Combining N-representability conditions on a budget: the out-of-plane π and unpaired electrons of C₅⁻ as a flat ring with equal angles and spacing 1.40 Å

C₅⁻, as a flat ring with equal angles and spacing 1.40 Å. We keep 7 electrons in 6 localized ROHF/6-31G orbitals of the doublet, and freeze the other 24. Filled in the mean field: 1 = π(C2–C1–C5), 2 = π(C4–C5), 3 = π(C2–C3). Half filled: 4 = sp(C2) − sp(C5). Empty: 5 = π*(C1–C5–C4), 6 = π*(C1–C2–C3).

H = Σ h_pq E_pq + ½ Σ (pq|rs)(E_pq E_rs − δ_qr E_ps), where E_pq = a_p†a_q + b_p†b_q, and a and b annihilate up and down electrons. Our bounds are for this finite model, defined by these rounded integrals, with h_pq = h_qp, (pq|rs) = (qp|rs) = (rs|pq) and all others zero. Repulsion integrals under 15 were replaced by their mean field. All energies are in millihartree.
h11 = −1971, h22 = −1935, h33 = −1935, h44 = −1941, h55 = −1632, h66 = −1632, h12 = −63, h13 = −63, h15 = 34, h16 = 34, h23 = −31, h25 = 71, h26 = 4, h35 = 4, h36 = 71, h56 = −28
(11|11) = 422, (11|22) = 280, (11|33) = 280, (11|44) = 313, (11|55) = 337, (11|66) = 337, (22|22) = 414, (22|33) = 284, (22|44) = 296, (22|55) = 392, (22|66) = 285, (33|33) = 414, (33|44) = 296, (33|55) = 285, (33|66) = 392, (44|44) = 391, (44|55) = 318, (44|66) = 318, (55|55) = 416, (55|66) = 303, (66|66) = 416
(12|12) = 30, (13|13) = 30, (15|15) = 63, (16|16) = 63, (23|23) = 32, (25|25) = 92, (26|26) = 38, (35|35) = 38, (36|36) = 92, (56|56) = 54
(11|15) = 52, (11|16) = 52, (11|23) = −29, (11|25) = −40, (11|36) = −40, (11|56) = 64, (22|12) = 20, (22|13) = −25, (22|15) = −52, (22|23) = 18, (22|25) = 28, (22|26) = −51, (22|35) = 42, (22|56) = −32, (33|12) = −25, (33|13) = 20, (33|16) = −52, (33|23) = 18, (33|26) = 42, (33|35) = −51, (33|36) = 28, (33|56) = −32, (44|12) = 16, (44|13) = 16, (44|15) = −20, (44|16) = −20, (44|23) = −32, (44|25) = −39, (44|36) = −39, (44|56) = 24, (55|12) = 30, (55|13) = −27, (55|15) = −29, (55|16) = 28, (55|26) = −41, (55|35) = 41, (66|12) = −27, (66|13) = 30, (66|15) = 28, (66|16) = −29, (66|26) = 41, (66|35) = −41
(12|13) = −18, (12|15) = −20, (12|25) = −37, (12|35) = 21, (13|16) = −20, (13|26) = 21, (13|36) = −37, (15|16) = 32, (15|26) = 19, (15|35) = −22, (15|56) = 28, (16|26) = −22, (16|35) = 19, (16|56) = 28, (23|25) = 37, (23|36) = 37, (23|56) = −32, (25|26) = −16, (25|56) = −41, (26|35) = −31, (35|36) = −16, (36|56) = −41

What is the best lower bound on the energy E of the lowest doublet that we can find, if the conditions that we add to P, Q and G may cost 2500 in all? The variational 2-RDM (two-electron reduced density matrix) lower bound, or bootstrap, is a semidefinite program. Its unknowns are the one- and two-body moments (expectation values), and it minimizes ⟨H⟩ under conditions that the true state meets. The moments that it finds, the minimizer, need not be those of any state. They can be taken real, and averaged over spin rotations and the changes of orbitals' signs that leave H unchanged. For an open shell, averaging over rotations makes the program smaller but the bound weaker. We start with the sum rules ⟨N⟩ = 7, ⟨E_pq N⟩ = 7⟨E_pq⟩ and ⟨S²⟩ = ¾, and with ⟨O†O⟩ ≥ 0 for every O that removes two electrons (the P condition), adds two (Q) or moves one (G).

For orbital 1, say, α1 = a1†a1, β1 = b1†b1, α1′ = 1 − α1, n1 = E11, m1 = 2 − n1, q1 = n1 − 1, S1 is its spin, and s1 and d1 project on single and double occupation. A configuration lists the number of electrons in each orbital. The upper bound comes from a truncated configuration-interaction (CI) trial state, here CISD (up to two electrons moved from 222100), at −7416.756. Its main configurations, with their weights rounded down, are 222100 94.8%, 202120 1.1%, 220102 1.1%, 211111 0.53%, 022120 0.41%, 022102 0.41%. We build several such states with the help of full CI, which is affordable here, and pick one with a small error. Full CI also guides the search, by showing how much is left to gain. Numbers are computed in floating point unless they are called proved. Proved bounds are rounded outwards. Unproved energies and gains can be off by 1 in their last digit, as we round them so that they add up. Working uses the printed numbers, an expectation value given without working uses the unrounded moments, and a 0 may be a small number rounded.

P, Q and G give −7435.912, which leaves a gap of 19.156. We show a few of the moments, rounded, in units of 10⁻³. We mostly pick ones that differ a lot from the trial state's, or that a test below depends on.
moment | meaning | trial state | minimizer
d5 | π*(C1–C5–C4) doubly occupied | 18 | 39
q4 | excess electrons in orbital 4 | 0 | 270
s4 | orbital 4 singly occupied | 1000 | 730
m2n5 | holes in π(C4–C5) times electrons in π*(C1–C5–C4) | 54 | 131
m3n6 | holes in π(C2–C3) times electrons in π*(C1–C2–C3) | 54 | 131
S4·S5 | spin correlation of orbital 4 and π*(C1–C5–C4) | 0 | 9
E32 | an electron from π(C4–C5) to π(C2–C3) | 0 | 54
Against the trial state, the minimizer changes the terms of H that move no electrons by +58.61. Among the others, it saves most on moving an electron from π(C4–C5) to π(C2–C3) (−11.68), then a pair from π(C4–C5) to π*(C1–C5–C4) (−8.11), then a pair from π(C2–C3) to π*(C1–C2–C3) (−8.11).

Erdahl's T1 condition is ⟨O†O + OO†⟩ ≥ 0 for any sum O of products of three annihilators. The three-body terms cancel. T2 is like T1, but for products of a creator followed by two annihilators. The negative eigenvalues of the whole T1 matrix, over spin orbitals, add up to −473 in those units, with most weight on products of the orbitals 125 (15%), 136 (15%), 235 (13%) and 236 (13%). Those of T2 add up to −1520, led by 5†36 (6%), 6†25 (6%), 5†15 (5%) and 6†16 (5%).

To find the numbered tests, we scan thousands of simple inequalities at the minimizer, and pick a few that it breaks, favouring short ones with a large estimated gain.

(1) The spin of orbital 4 can couple to π*(C1–C5–C4) only while that holds one electron, and S4·S5 is −¾ in a singlet and ¼ in a triplet. So S4·S5 ≤ ¼ s5.
⟨¼ s5 − S4·S5⟩ = ¼(3) − 9 = −8.25, which is impossible. The trial state gives 3.7. Mixing in 8.25/11.95 ≈ 69% of the trial state would repair it, so alone it can close at most that much of the gap.

(2) X = α1′ + β2′ + β3′ − β5 − β6 takes integer values, so X(X − 1) ≥ 0.
⟨½X(X − 1)⟩ = ⟨β5 + β6 + α1′β2′ + α1′β3′ − α1′β5 − α1′β6 + β2′β3′ − β2′β5 − β2′β6 − β3′β5 − β3′β6 + β5β6⟩ = 40 + 40 + 12 + 12 − 23 − 23 + 4 − 33 − 12 − 12 − 33 + 16 = −12, which is impossible. The trial state gives 3.8.

(3) Let T = S1 + S4, the spin of π(C2–C1–C5) and orbital 4, and R = S − T. They must couple to spin ½, so T·S = ½(S² + T² − R²) is 0 if T² = 0, and otherwise has these ranges: T² = ¾, −¼ to ¾; T² = 2, −½ to 1. So T² − T·S ≥ 0.
⟨T·R⟩ = ⟨S1·S2 + S1·S3 + S1·S5 + S1·S6 + S2·S4 + S3·S4 + S4·S5 + S4·S6⟩ = 1 + 1 + (−1) + (−1) + 8 + 8 + 9 + 9 = 34
With T·S = T² + T·R, ⟨T² − T·S⟩ = ⟨−T·R⟩ = −34, which is impossible. The trial state gives 5.7. So alone it can close at most 34/39.7 ≈ 86% of the gap.

(4) While orbital 4 holds one electron, the other orbitals have spin 0 or 1, to make ½ in all. Then S4·S = ½(S² + S4² − (S − S4)²) is ¾ or −¼. So S4·S ≤ ¾ s4.
⟨S4·S⟩ = ⟨¾ s4 + S1·S4 + S2·S4 + S3·S4 + S4·S5 + S4·S6⟩ = ¾(730) + 2 + 8 + 8 + 9 + 9 = 583.5
⟨¾ s4 − S4·S⟩ = ¾(730) − 583.5 = −36, which is impossible. The trial state gives 0.

T2′ extends T2 by letting each of its two squares add its own single annihilators, on any of the same orbitals, to O. Braces limit O to some orbitals. Three sets in braces give the orbitals for each of O's three factors. Doublet or quartet limits O to that spin. We can ask that a few orbitals have a positive reduced density matrix, with only the electron numbers and spins that the other orbitals can complete. Its higher moments are new unknowns, shared with any other condition on those orbitals. Three-positivity is ⟨O†O⟩ ≥ 0 for every O with terms of degree one and three, with the three-body moments as new unknowns.
A condition's cost is its number of Lagrange multipliers: one for an equation or inequality, and r(r + 1)/2 for each spin block with r rows, which makes 2034 for P, Q and G. Its least eigenvalue is that of its matrix at the current minimizer, in the moments' units, with a row for each distinct product of operators. Its gain is the rise in the bound when we add it and solve again. A density matrix has a row for each allowed state. Higher moments are chosen to make the least eigenvalue as large as possible, even where kept conditions share them.
These are the candidates, each tried on its own. Some come from the tests. The others are of types drawn at random, with any orbitals picked from many choices for a large estimated gain, at this minimizer or at the one with another candidate added.
condition | cost | least eigenvalue | gain
(a) (3) alone | 1 | – | 1.286
(b) (1) alone | 1 | – | 0.205
(c) T2 on {5,6}†{2,6}{1,2,3,5} | 570 | −14 | 3.822
(d) T2′ on {1,5,6} | 606 | −16 | 2.012
(e) T2′ on {1,3,6} | 606 | −10 | 0.656
(f) density matrix of {1,2,3,5} | 846 | −0.50 | 5.695
(g) three-positivity on {1,5,6} | 1094 | −9.9 | 2.598
(h) quartet T2 on {1,2,3,5,6} | 1275 | −23 | 10.342

Do the gains add? We try some pairs.
conditions | cost | sum of their gains | gain together
(a) and (c) | 571 | 5.108 | 4.468
(a) and (d) | 607 | 3.298 | 2.934
(a) and (e) | 607 | 1.942 | 1.868
(a) and (f) | 847 | 6.981 | 6.184
(a) and (h) | 1276 | 11.628 | 10.342
(b) and (d) | 607 | 2.217 | 2.062
(b) and (f) | 847 | 5.900 | 5.786
(b) and (g) | 1095 | 2.803 | 2.623
(b) and (h) | 1276 | 10.547 | 10.342
(c) and (h) | 1845 | 14.164 | 10.362
(d) and (g) | 1700 | 4.610 | 2.598
(f) and (h) | 2121 | 16.037 | 12.280
Of these pairs, (c) and (h) overlap most, by 3.802. No pair gains much more than its parts.

These are all the combinations that fit the budget and leave no room for another candidate.
conditions | cost | sum of their gains | gain together
(a), (b), (c), (d) and (e) | 1784 | 7.981 | 5.289
(a), (b), (c), (d) and (f) | 2024 | 13.020 | 9.143
(a), (b), (c), (d) and (g) | 2272 | 9.923 | 5.480
(a), (b), (c), (d) and (h) | 2453 | 17.667 | 10.414
(a), (b), (c), (e) and (f) | 2024 | 11.664 | 8.998
(a), (b), (c), (e) and (g) | 2272 | 8.567 | 5.507
(a), (b), (c), (e) and (h) | 2453 | 16.311 | 10.365
(a), (b), (d), (e) and (f) | 2060 | 9.854 | 7.893
(a), (b), (d), (e) and (g) | 2308 | 6.757 | 3.735
(a), (b), (d), (e) and (h) | 2489 | 14.501 | 10.412
(a), (b), (f) and (g) | 1942 | 9.784 | 7.795
(a), (b), (f) and (h) | 2123 | 17.528 | 12.280
(a), (b), (g) and (h) | 2371 | 14.431 | 10.449
We keep (a), (b), (f) and (h). Adding up the separate gains would have chosen (a), (b), (c), (d) and (h), and lost 1.866.

The gap is now 6.876. What is still wrong with the minimizer? The unit is now 10⁻⁴.
moment | meaning | trial state | minimizer
q4 | excess electrons in orbital 4 | 0 | 1294
s4 | orbital 4 singly occupied | 10000 | 8706
m1n6 | holes in π(C2–C1–C5) times electrons in π*(C1–C2–C3) | 323 | 725
m3n6 | holes in π(C2–C3) times electrons in π*(C1–C2–C3) | 541 | 962
E32 | an electron from π(C4–C5) to π(C2–C3) | 3 | 346
Against the trial state, the minimizer changes the terms of H that move no electrons by +28.92. Among the others, it saves most on moving an electron from π(C4–C5) to π(C2–C3) (−7.20), then a pair from π(C2–C3) to π*(C1–C2–C3) (−3.26), then an electron from π(C2–C1–C5) to π(C4–C5) (−3.21).

The negative eigenvalues of T1 add up to −874, led by 236 (28%), 136 (23%), 235 (12%) and 126 (7%). Those of T2 add up to −1797, led by 6†36 (8%), 5†36 (6%), 6†16 (6%) and 6†26 (5%).

(5) This tests the amplitude for moving an electron from π(C2–C1–C5) to π(C4–C5) with the T1 operators u = a1a3b6, v = a2a3b6 and w = a3b3a5, writing (u,v) for ⟨u†v + vu†⟩.
(u,u) = ⟨α1α3β6 + α1′α3′β6′⟩ = ⟨β6 + α1′α3′ − α1′β6 − α3′β6⟩ = 348 + 94 − 187 − 252 = 3
(v,v) = ⟨α2α3β6 + α2′α3′β6′⟩ = ⟨β6 + α2′α3′ − α2′β6 − α3′β6⟩ = 348 + 75 − 112 − 252 = 59
(w,w) = ⟨α3β3α5 + α3′β3′α5′⟩ = ⟨α5 + α3′β3′ − α3′α5 − β3′α5⟩ = 338 + 230 − 112 − 90 = 366
(u,v) = ⟨−a2†a1α3′ + a2†a1β6⟩ = −9 + 79 = 70
(u,w) = ⟨a1†b6†b3a5⟩ = −30
(v,w) = ⟨a2†b6†b3a5⟩ = 73
For O = 4u − 3v + w, (O,O) = 16(3) + 9(59) + 366 − 24(70) + 8(−30) − 6(73) = −1413, which is impossible. The trial state gives 649.

Leaving out each addition in turn would lose 0.000, 0.000, 1.938 and 6.096. So (3), for one, could now be dropped. For comparison, P, Q and G would leave 6.087 with all of T1 at a cost of 2695, or 1.266 with all of T2′ at a cost of 30201.

For the member of the multiplet with Sz = S, which S₊ annihilates, instead of the average over rotations, P, Q and G alone would cost 5772 and leave an energy gap of 12.292.

For the conditions that we kept, the Lagrange multipliers write H as a constant plus terms with nonnegative expectation values (a sum-of-squares certificate, too long to print). Rounding them and the trial state, checking in exact arithmetic and rounding the result outwards proves −7423.632 ≤ E ≤ −7416.755.
Evaluating the certificate in the trial state shows where the remaining gap is, rounded so as to add up: 2.053 in P, 0.605 in Q, 2.496 in G, 1.067 in the density matrix of {1,2,3,5} and 0.655 in quartet T2 on {1,2,3,5,6}. The other conditions have under 0.001 each. Full CI gives −7417.811, so 1.055 of the gap is the trial state's own error.